Choosing moments to bound the energy of a seven-site cluster with nine bonds in the Hubbard model

The seven sites have one orbital each, and the nine bonds are 1–2–3–4–5, 1–4, 2–5, 2–6, 2–7 and 4–6. The Hamiltonian is H = −t Σ hᵢⱼ + Σ εᵢnᵢ + U Σ nᵢ↑nᵢ↓, where hᵢⱼ = Σσ (c†ᵢσ cⱼσ + h.c.) hops along a bond. Here t = 1 and U = 8, so energies are in units of t. The site energy εᵢ is −2 on site 2, and 0 elsewhere.

E₀ is the lowest energy of this finite lattice model with seven electrons. Which of 10 families of constraints raise a lower bound on it most?

Bounds are rounded outwards (lower ones down, upper ones up), and in the table of candidates, shares between 1.5% and 2% are rounded down. Unless stated otherwise, gaps and percentages come from the printed numbers.

The one-electron levels are −3.754, −1.150, 0 (three times), 0.365 and 2.540, so seven free electrons leave an open shell, with three in the three orbitals at 0, at a total of −9.81. With the interaction, the best determinant found, with Sᶻ = 3/2, gives E₀ ≤ −4.142005, and a Lanczos vector of spin 3/2 over 1225 determinants gives E₀ ≤ −4.446784. Their difference, 0.304779, serves as the correlation energy.

A ground state chosen with total Sᶻ = ½ makes the matrix ⟨A†B⟩ positive semidefinite for A, B in any list of operators, and has ⟨A†(Σnᵢ − 7)⟩ = ⟨A†(Sᶻ − ½)⟩ = 0, so the least ⟨H⟩ under these conditions is a lower bound. The first list has 1, cᵢσ, nᵢ, nᵢ↑nᵢ↓, cᵢ↑cᵢ↓, the spins Sᵢ and their adjoints. Averaging over the 24 permutations of the sites that preserve H leaves 100 unknown moments, and the bound is −9.211106. No state has the optimal moments found. They make site 2 empty, single and double with probabilities p₀ = 0.000, p₁ = 1.000 and p₂ = 0.000, for which Cauchy–Schwarz limits √(⟨h₁₂⟩² + ⟨h₂₃⟩² + ⟨h₂₅⟩² + ⟨h₂₆⟩² + ⟨h₂₇⟩²) to √(8p₁)(√p₀ + √p₂) = 0.00, yet they have √(0.555² + 0.555² + 0.555² + 0.555² + 1.664²) = 2.00.

At site 4 the equations of motion are
  [c₄↑, H] = −c₁↑ − c₃↑ − c₅↑ − c₆↑ + 8n₄↓c₄↑,
  [n₄↓c₄↑, H] = 8n₄↓c₄↑ − (n₄↓c₁↑ − S⁻₄c₁↓ + c†₁↓c₄↑c₄↓) − (n₄↓c₃↑ − S⁻₄c₃↓ + c†₃↓c₄↑c₄↓) − (n₄↓c₅↑ − S⁻₄c₅↓ + c†₅↓c₄↑c₄↓) − (n₄↓c₆↑ − S⁻₄c₆↓ + c†₆↓c₄↑c₄↓).
They suggest some of these 10 candidates, each taken together with adjoints, spin-rotated images and i ↔ j:
- Hubbard operators: nᵢ↓cᵢ↑ on the 7 sites
- bond hops: c†ᵢσ cⱼσ′ on the 9 bonds
- spin-dressed electrons: Sᶻᵢcⱼ↑ + S⁻ᵢcⱼ↓ on the 9 bonds
- pair-dressed holes: c†ⱼ↓cᵢ↑cᵢ↓ on the 9 bonds
- exchange operators: Sᵢ·Sⱼ on the 9 bonds
- spin-dressed Hubbard operators: Sᶻᵢ(nⱼ↓ − ½)cⱼ↑ + S⁻ᵢ(nⱼ↑ − ½)cⱼ↓ on the 9 bonds
- distant spin dressings: Sᶻᵢcₖ↑ + S⁻ᵢcₖ↓ on the 11 pairs i, k two bonds apart
- distant hops: c†ᵢσ cₖσ′ on the 11 pairs i, k two bonds apart
- two-site density matrices: ρ ⪰ 0 on the 9 bonds
- three-site density matrices: ρ ⪰ 0 on the 20 connected triples

Each round tries every candidate left. The table gives the share of the remaining gap that it closes, and the best is kept. A row ends when its family is kept. We stop after six rounds. Figures for sets whose bounds aren't printed use unrounded values.

candidate | round 1 | round 2 | round 3 | round 4 | round 5 | round 6
Hubbard operators | 82%
bond hops | 66% | 1% | 11% | 1.6% | 0.2% | 0.3%
spin-dressed electrons | 0% | 78%
pair-dressed holes | 46% | 3% | 6% | 26% | 19% | 22%
exchange operators | 0% | 0% | 0% | 1% | 0.2% | 0.4%
spin-dressed Hubbard operators | 0% | 29% | 24% | 69%
distant spin dressings | 0% | 42% | 65% | 27% | 32%
distant hops | 1.8% | 0% | 47% | 0% | 0% | 0%
two-site density matrices | 55% | 0.2% | 1% | 0% | 0% | 0%
three-site density matrices | 77% | 63% | 68%

round | added | moments | largest block | seconds for the kept set | E₀ ≥ | gap/correlation energy
1 | Hubbard operators | 140 | 11 | 0.07 | −5.312811 | 284%
2 | spin-dressed electrons | 252 | 14 | 0.2 | −4.633968 | 61%
3 | three-site density matrices | 694 | 14 | 1.1 | −4.505987 | 19%
4 | spin-dressed Hubbard operators | 758 | 20 | 1.4 | −4.465195 | 6.0%
5 | distant spin dressings | 905 | 27 | 2.5 | −4.459298 | 4.1%
6 | pair-dressed holes | 1029 | 33 | 2.9 | −4.456606 | 3.2%

The spin-dressed electrons work together with the Hubbard operators: they raise the bound by under 0.001 in round 1, but by 0.678843 in round 2. Once the Hubbard operators are in, the gain from three-site density matrices falls from 3.681 to 0.547. Leaving one family out of the final set multiplies its gap by 19 (Hubbard operators), 5.0 (spin-dressed electrons), 2.9 (three-site density matrices), 3.4 (spin-dressed Hubbard operators), 1.52 (distant spin dressings) and 1.27 (pair-dressed holes).

Here are some uncertified moments of the optima found, beside the symmetry-averaged trial state's. Spin correlations are left out where the energy needn't fix them yet.

moment | round 1 | round 2 | round 6 | trial state
⟨n₁⟩ | 0.988 | 0.991 | 0.992 | 0.992
⟨n₂⟩ | 1.069 | 1.064 | 1.054 | 1.053
⟨n₄⟩ | 0.993 | 0.989 | 0.996 | 0.996
⟨n₇⟩ | 0.986 | 0.985 | 0.984 | 0.984
⟨n₁↑n₁↓⟩ | 0.021 | 0.024 | 0.023 | 0.023
⟨n₂↑n₂↓⟩ | 0.112 | 0.103 | 0.095 | 0.094
⟨n₄↑n₄↓⟩ | 0.052 | 0.045 | 0.049 | 0.048
⟨n₇↑n₇↓⟩ | 0.014 | 0.016 | 0.014 | 0.013
⟨h₁₂⟩ | 0.553 | 0.470 | 0.449 | 0.446
⟨h₁₄⟩ | 0.583 | 0.504 | 0.480 | 0.477
⟨h₂₇⟩ | 0.731 | 0.691 | 0.632 | 0.623
⟨S₁·S₂⟩ | – | −0.275 | −0.267 | −0.269
⟨S₁·S₄⟩ | – | −0.327 | −0.322 | −0.323
⟨S₂·S₇⟩ | – | −0.437 | −0.378 | −0.373

The mean occupations per one-electron orbital, each rounded on its own, are:

level | round 1 | round 2 | round 6 | trial state
−3.754 | 1.777 | 1.670 | 1.642 | 1.638
−1.150 | 1.315 | 1.295 | 1.248 | 1.241
0.000 | 0.992 | 1.000 | 1.000 | 1.000
0.365 | 0.735 | 0.727 | 0.771 | 0.778
2.540 | 0.198 | 0.307 | 0.340 | 0.342

With the multipliers checked in interval arithmetic, the families kept give −4.456606 ≤ E₀ ≤ −4.446784. For other values of U, here is the bracket with the first list and Hubbard operators, and the share of it that one more family closes.

U | −8 | −2 | 1 | 2 | 4 | 16
E₀ ≤ | −31.190 | −14.518 | −8.554 | −7.511 | −5.993 | −3.327
E₀ ≥ | −32.028 | −14.886 | −8.773 | −7.960 | −6.762 | −3.988
bond hops | 19% | 17% | 4% | 3% | 1% | 2%
spin-dressed electrons | 23% | 16% | 82% | 77% | 74% | 83%
pair-dressed holes | 38% | 33% | 10% | 7% | 4% | 2%
exchange operators | 0% | 0% | 0% | 0% | 0% | 0%
spin-dressed Hubbard operators | 12% | 3% | 6% | 8% | 9% | 68%
distant spin dressings | 9% | 16% | 72% | 64% | 57% | 24%
distant hops | 11% | 23% | 3% | 1% | 0% | 0%
two-site density matrices | 31% | 14% | 5% | 5% | 2% | 0.2%
three-site density matrices | 71% | 48% | 65% | 57% | 55% | 70%